Two-electron density-matrix bounds for triplet phosphinonitrene (H₂PN) with P–N at 2.1 Å, (8e, 8o)

The model geometry, chosen for the triplet, is Cs, with these bond lengths in Å: P–N 1.71; each P–H 1.43. Angles: H1–P–H2 95°, H1–P–N 99°. From there P–N is set to 2.1 Å, the pieces moving rigidly. H is the Coulomb Hamiltonian of 8 electrons in the 8 natural orbitals of a ³A″ CASSCF/cc-pVDZ solution, with 8 inner orbitals (7 a′, 1 a″) kept full. This finite model is defined by its integrals in double precision, and its lower bounds say nothing about the continuum.

Orbitals (Cs labels; main atomic weights):
1 (a′): σ(P–H); P 3p 50%, H 1s 42%
2 (a″): σ(P–H); H 1s 52%, P 3p 45%
3 (a′): σ(P–N); N 2p 58%, P 3p 40%
4 (a′), 5 (a″): N 2p
6 (a′): σ*(P–N); P 3p 50%, N 2p 38%
7 (a″): σ*(P–H); P 3p 51%, H 1s 45%
8 (a′): σ*(P–H); H 1s 50%, P 3p 33%

The determinant Φ with occupations |22211000⟩ and unpaired spins up lies at −396.2454 hartree. E is H's lowest triplet eigenvalue, in millihartree (mEh) from there, and −E will be called the correlation energy. How closely does each positivity condition bound E, and what does it forbid?

Energy bounds are rounded outwards (lower ones down, upper ones up). The gaps and percentages that follow come from the printed numbers, and are rounded down where marked ≥.

⟨H⟩ is linear in the one- and two-electron density matrices (the moments), so its minimum under conditions that every state obeys is a lower bound, here certified in interval arithmetic. The minimizing moments are called the optimum. With annihilators a, occupations n = a†a and their total N, ⟨B†B⟩ ≥ 0 for any linear combination B of monomials aa (D), a†a† (Q) or a†a (G). For aaa (T1) or a†aa (T2), the three-electron terms cancel in ⟨B†B + BB†⟩ ≥ 0. With S_z = S = 1, the sum rules are ⟨X(N↑ − 5)⟩ = ⟨X(N↓ − 3)⟩ = ⟨XS₊⟩ = 0 for X = 1 or a†a. They fix 10 ↑↑, 15 ↑↓ and 3 ↓↓ electron pairs, and 3, 15 and 10 hole pairs. The 1,524 distinct moments fill blocks of these sizes.
operators | A′ | A″
D, Q, ΔS_z = 0 | 34 | 30
D, Q, ΔS_z = ±1 | 13 | 15
G, ΔS_z = 0 | 68 | 60
G, ΔS_z = ±1 | 34 | 30
T1, ΔS_z = ±1/2 | 110 | 114
T1, ΔS_z = ±3/2 | 25 | 31
T2, ΔS_z = ±1/2 | 370 | 366
T2, ΔS_z = ±3/2 | 110 | 114

H couples Φ by V = 157 mEh to a function with occupations |22011200⟩ that lies Δ = 735 above it, so those two alone reach about Δ/2 − √(V² + Δ²/4) = −32. Full CI (1,192 ³A″ functions) gives a state Ψ with the leading weights |22211000⟩ 0.911, |22011200⟩ 0.039, |22111100⟩ 0.024, |11211011⟩ 0.0084, |20211020⟩ 0.0043, |02211002⟩ 0.0031 and occupations 1.979, 1.973, 1.892, 1.000, 1.000, 0.108, 0.024, 0.024. Ψ proves E ≤ −73.2116 and is numerically exact, so a lower bound's gap to that is its own slack. Among cheaper upper bounds, CISD (178 functions) gives −69.8, CISDT (594 functions) gives −70.9 and CISDTQ (1,010 functions) gives −73.177, with excitations counted by orbital occupations.

In the ladder, Pauli caps each spin orbital at one electron. An eigenvalue is the least value of a condition's mean square over B with coefficients of norm 1, and the last column has those below −10⁻⁵ of the next two conditions, at each optimum.
conditions | E ≥ | gap | gap over −E | seconds | eigenvalues
D | −3673 | 3599.7884 | 4917% | 2.1 | Q −2.9, G −12
D+Pauli | −3191 | 3117.7884 | 4259% | 1.9 | Q −1.0, G −5.2
DQ | −912 | 838.7884 | 1146% | 1.8 | G −1.7, T1 −0.50
DG | −80.39 | 7.1784 | 9.8% | 2.6 | Q −0.025, T1 −0.023
DQG | −78.42 | 5.2084 | 7.1% | 2.5 | T1 −0.0049, T2 −0.0072
DQG+T1 | −74.219 | 1.0074 | 1.4% | 4.5 | T2 −0.0012
DQG+T2 | −73.2731 | 0.0615 | 0.084% | 26 | –
DQG+T1+T2 | −73.2727 | 0.0611 | 0.083% | 29 | –

D alone lets orbital 1 [σ(P–H)] hold 3.83 electrons, and Pauli closes 13% of the D gap.

The D+Pauli optimum violates Q, for example on orbital 1 [σ(P–H)]. For B = a†₁↑a†₁↓, B†B = (1−n₁↑)(1−n₁↓) = 1 − n₁↑ − n₁↓ + n₁↑n₁↓ has the mean 0.005 in Ψ, but −0.970 in that optimum. In all, Q closes 73% of the D+Pauli gap. Imposing this inequality alone gives E ≥ −3003, or 8.2% of the gain from Q.

The DQ optimum violates G, for example on orbitals 1 [σ(P–H)] and 5 [N 2p]. For B = a†₅↑a₁↓, B†B = n₁↓(1−n₅↑) = n₁↓ − n₁↓n₅↑ has the mean 0.007 in Ψ, but −0.321 in that optimum. In all, G closes 99.4% of the DQ gap. Imposing this inequality alone gains next to nothing. All of G on these 2 orbitals gives E ≥ −910, or 0.2% of the gain from G.

The DG optimum violates Q, for example on orbitals 1 [σ(P–H)], 3 [σ(P–N)] and 6 [σ*(P–N)]. Take B₁ = a†₆↑a†₆↓, B₂ = a†₃↑a†₃↓ and B₃ = a†₁↑a†₁↓.
rounded mean of | Ψ | DG
B₁†B₁ = (1−n₆↑)(1−n₆↓) = 1 − n₆↑ − n₆↓ + n₆↑n₆↓ | 0.932 | 0.929
B₂†B₂ = (1−n₃↑)(1−n₃↓) = 1 − n₃↑ − n₃↓ + n₃↑n₃↓ | 0.040 | 0.038
B₃†B₃ = (1−n₁↑)(1−n₁↓) = 1 − n₁↑ − n₁↓ + n₁↑n₁↓ | 0.005 | 0.003
B₁†B₂ = a₆↓a₆↑a†₃↑a†₃↓ = a†₃↑a†₃↓a₆↓a₆↑ | −0.193 | −0.193
B₁†B₃ = a₆↓a₆↑a†₁↑a†₁↓ = a†₁↑a†₁↓a₆↓a₆↑ | −0.008 | −0.048
B₂†B₃ = a₃↓a₃↑a†₁↑a†₁↓ = a†₁↑a†₁↓a₃↓a₃↑ | 0.002 | −0.001
For B = B₁ + 3B₂ + 3B₃, the last column gives ⟨B†B⟩ = 0.929 + 9×0.038 + 9×0.003 − 6×0.193 − 6×0.048 − 18×0.001 = −0.166, against 0.167 in Ψ. In all, Q closes 27% of the DG gap. Imposing this 3×3 block alone gives E ≥ −80.19, or 10% of the gain from Q. All of Q on these 3 orbitals gives E ≥ −80.05, or 17% of that gain.

The DQG optimum violates T1, for example on orbitals 1, 2 [σ(P–H)] and 8 [σ*(P–H)]. Take B₁ = a₈↑a₂↓a₂↑ and B₂ = a₈↑a₁↓a₁↑ (braces are anticommutators).
rounded mean of | Ψ | DQG
{B₁†, B₁} = n₂↑n₂↓n₈↑ + (1−n₂↑)(1−n₂↓)(1−n₈↑) = 1 − n₂↑ − n₂↓ − n₈↑ + n₂↑n₂↓ + n₂↑n₈↑ + n₂↓n₈↑ | 0.0091 | 0.0092
{B₂†, B₂} = n₁↑n₁↓n₈↑ + (1−n₁↑)(1−n₁↓)(1−n₈↑) | 0.0047 | 0.0026
{B₁†, B₂} = [n₈↑ + (1−n₈↑)]a†₂↑a†₂↓a₁↓a₁↑ = a†₂↑a†₂↓a₁↓a₁↑ | 0.0056 | 0.0070
In the last column the cross term's size exceeds the Cauchy–Schwarz limit √(0.0092×0.0026) = 0.0049. For B = B₁ − 2B₂, ⟨B†B + BB†⟩ = 0.0092 + 4×0.0026 − 4×0.0070 = −0.0084, against 0.0055 in Ψ. In all, T1 closes 81% of the DQG gap. Imposing this 2×2 block alone gives E ≥ −78.36, or 1.4% of the gain from T1. All of T1 on these 3 orbitals gives E ≥ −78.32, or 2.4% of that gain.

The DQG optimum violates T2, for example on orbitals 1, 2 [σ(P–H)] and 7, 8 [σ*(P–H)]. Take B₁ = a†₇↓a₈↑a₂↓ and B₂ = a†₈↓a₈↑a₁↓.
rounded mean of | Ψ | DQG
{B₁†, B₁} = n₂↓(1−n₇↓)n₈↑ + (1−n₂↓)n₇↓(1−n₈↑) = n₇↓ − n₂↓n₇↓ + n₂↓n₈↑ − n₇↓n₈↑ | 0.0093 | 0.0098
{B₂†, B₂} = n₁↓n₈↑(1−n₈↓) + (1−n₁↓)(1−n₈↑)n₈↓ | 0.0058 | 0.0030
{B₁†, B₂} = −[n₈↑ + (1−n₈↑)]a†₂↓a†₈↓a₇↓a₁↓ = −a†₂↓a†₈↓a₇↓a₁↓ | 0.0064 | 0.0072
In the last column the cross term's size exceeds the Cauchy–Schwarz limit √(0.0098×0.0030) = 0.0054. For B = B₁ − 2B₂, ⟨B†B + BB†⟩ = 0.0098 + 4×0.0030 − 4×0.0072 = −0.0070, against 0.0069 in Ψ. In all, T2 closes 99% of the DQG gap. Imposing this 2×2 block alone gives E ≥ −78.39, or 0.6% of the gain from T2. All of T2 on these 4 orbitals gives E ≥ −77.89, or 10% of that gain.

T2 closes 94% of the DQG+T1 gap. Its eigenvalue −0.0012 at that optimum belongs to B = 0.32 n₈↓a₁↓ + 0.31 n₈↑a₁↓ + 0.27 a†₁↑a₂↓a₂↑ + 0.22 n₇↑a₁↓ − 0.22 n₂↓a₃↓ + …

The optima's moments, here and above, are uncertified. In this selection, n with no arrow counts both spins, and S is an orbital's spin.
rounded mean of | Ψ | DQG+T1+T2 | DQG+T1 | DQG | DQ
n₁ | 1.979 | 1.979 | 1.978 | 1.974 | 1.359
n₂ | 1.973 | 1.973 | 1.971 | 1.971 | 1.361
n₃ | 1.892 | 1.892 | 1.890 | 1.887 | 1.164
n₄ | 1.000 | 1.000 | 1.001 | 1.001 | 1.001
n₅ | 1.000 | 1.000 | 1.001 | 1.001 | 1.002
n₆ | 0.108 | 0.108 | 0.110 | 0.112 | 0.836
n₇ | 0.024 | 0.024 | 0.024 | 0.028 | 0.637
n₈ | 0.024 | 0.024 | 0.024 | 0.026 | 0.640
a†₆↑a†₆↓a₃↓a₃↑ | −0.193 | −0.193 | −0.193 | −0.193 | −0.136
a†₇↑a†₇↓a₂↓a₂↑ | −0.068 | −0.068 | −0.070 | −0.080 | −0.055
a†₈↑a†₈↓a₁↓a₁↑ | −0.057 | −0.058 | −0.059 | −0.074 | −0.045
S₄·S₅ | 0.249 | 0.249 | 0.249 | 0.248 | −0.006
S₁·S₂ | −0.007 | −0.007 | −0.007 | −0.005 | −0.002

So −73.2727 ≤ E ≤ −73.2116. CISD provably holds at least 69.8/78.42 ≥ 89.0% of the correlation energy by DQG, and 69.8/73.2727 ≥ 95.2% by DQG+T1+T2.